Euler–Rayleigh sums for a confined well on the line

(a) A particle on the line is kept in |x| < 1, with ∂ψ/∂n = −ψ at |x| = 1. It has H = p² − λv, with ħ = 1 and v = (1 − |x|)². Enclose the coupling λ₁ above which it has a negative level. Also bound the next such coupling λ₂ with the same symmetry.
(b) Enclose the coupling λ₁ above which it has a negative level among odd states. The rest is as in (a).

Bounds are rounded outwards (lower ones down, upper ones up). Gaps and percentages come from the rounded numbers as printed.

(a) The lowest state f is even, so work on 0 < x < 1. The wall sets f′(1) = −f(1). The regular solution of −f″ = λvf is Σ(−λ)ᵏfₖ, with f₀ = 1, and each xⁿ in vfₖ puts xⁿ⁺²/((n + 1)(n + 2)) into fₖ₊₁. With cₖ = fₖ(1) + fₖ′(1), Σ(−λ)ᵏcₖ is entire of order ½ and equals Π(1 − λ/λⱼ). Newton's identities give sₖ = Σλⱼ⁻ᵏ, and sₖ^(−1/k) < λ₁ < sₖ₋₁/sₖ.

Order 1:
  f₁ = x²/2 − x³/3 + x⁴/12
  c₁ = 3/2 − 4/3 + 5/12 = 7/12
  s₁ = c₁ = 7/12
so λ₁ ≥ 1.714.

Order 2:
  f₂ = x⁴/24 − x⁵/15 + x⁶/24 − x⁷/84 + x⁸/672
  c₂ = 5/24 − 2/5 + 7/24 − 2/21 + 3/224 = 61/3360
  s₂ = c₁s₁ − 2c₂ = 49/144 − 61/1680 = 383/1260
so λ₁ ≥ 1.8137 and λ₁ ≤ 1.9191.

Order 3:
  f₃ = x⁶/720 − x⁷/280 + 13x⁸/3360 − 17x⁹/7560 + x¹⁰/1344 − x¹¹/7392 + x¹²/88704
  c₃ = 7/720 − 1/35 + 39/1120 − 17/756 + 11/1344 − 1/616 + 13/88704 = 257/1330560
  s₃ = c₁s₂ − c₂s₁ + 3c₃ = 383/2160 − 61/5760 + 257/443520 = 13913/83160
so λ₁ ≥ 1.81481 and λ₁ ≤ 1.816862.

Order 4:
  f₄ = x⁸/40320 − x⁹/11340 + 5x¹⁰/36288 − 41x¹¹/332640 + 551x¹²/7983360 − 23x¹³/926640 + x¹⁴/177408 − x¹⁵/1330560 + x¹⁶/21288960
  c₄ = 1/4480 − 1/1134 + 55/36288 − 41/27720 + 7163/7983360 − 161/463320 + 5/59136 − 1/83160 + 17/21288960 = 19/18450432
  s₄ = c₁s₃ − c₂s₂ + c₃s₁ − 4c₄ = 13913/142560 − 23363/4233600 + 257/2280960 − 19/4612608 = 1308016/14189175
so λ₁ ≥ 1.8148303 and λ₁ ≤ 1.81489036.

So 1.81483030 ≤ λ₁ ≤ 1.81489036, a gap of 0.0033% of λ₁ itself. Numerically (uncertified) λ₁ ≈ 1.814830785. On the same scale the lower bounds 1.71400000, 1.81370000, 1.81481000 and 1.81483030 miss it by 5.6%, 0.062%, 0.0011% and under 0.0001%, and the upper bounds 1.91910000, 1.81686200 and 1.81489036 by 5.7%, 0.11% and 0.0033%.

Removing the first term from s₂, which works best, gives λ₂ ≥ (383/1260 − 1/1.81489036²)^(−1/2) ≥ 51.9, against about 56.6 (uncertified).

(b) Writing ψ = xf(|x|) makes f a radial function in 3 dimensions, with ∇²f = f″ + 2f′/x and weight x². Below, x stands for |x|. The wall sets f′(1) = −2f(1). The regular solution of −∇²f = λvf is Σ(−λ)ᵏfₖ, with f₀ = 1, and each xⁿ in vfₖ puts xⁿ⁺²/((n + 2)(n + 3)) into fₖ₊₁. With cₖ = fₖ(1) + fₖ′(1)/2, Σ(−λ)ᵏcₖ is entire of order ½ and equals Π(1 − λ/λⱼ).

Order 1:
  f₁ = x²/6 − x³/6 + x⁴/20
  c₁ = 1/3 − 5/12 + 3/20 = 1/15
  s₁ = c₁ = 1/15
so λ₁ ≥ 15.

Order 2:
  f₂ = x⁴/120 − x⁵/60 + 11x⁶/840 − x⁷/210 + x⁸/1440
  c₂ = 1/40 − 7/120 + 11/210 − 3/140 + 1/288 = 11/10080
  s₂ = c₁s₁ − 2c₂ = 1/225 − 11/5040 = 19/8400
so λ₁ ≥ 21.02 and λ₁ ≤ 29.48.

Order 3:
  f₃ = x⁶/5040 − x⁷/1680 + 23x⁸/30240 − x⁹/1890 + 47x¹⁰/221760 − 31x¹¹/665280 + x¹²/224640
  c₃ = 1/1260 − 3/1120 + 23/6048 − 11/3780 + 47/36960 − 403/1330560 + 7/224640 = 17/2162160
  s₃ = c₁s₂ − c₂s₁ + 3c₃ = 19/126000 − 11/151200 + 17/720720 = 10987/108108000
so λ₁ ≥ 21.428 and λ₁ ≤ 22.257.

So 21.428 ≤ λ₁ ≤ 22.257, a gap of 3.9% of λ₁ itself. Numerically (uncertified) λ₁ ≈ 21.4787. On the same scale the lower bounds 15.000, 21.020 and 21.428 miss it by 30%, 2.1% and 0.24%, and the upper bounds 29.480 and 22.257 by 37% and 3.6%.

Removing the first term from s₂, which works best, gives λ₂ ≥ (19/8400 − 1/22.257²)^(−1/2) ≥ 64.1, against about 114.9 (uncertified).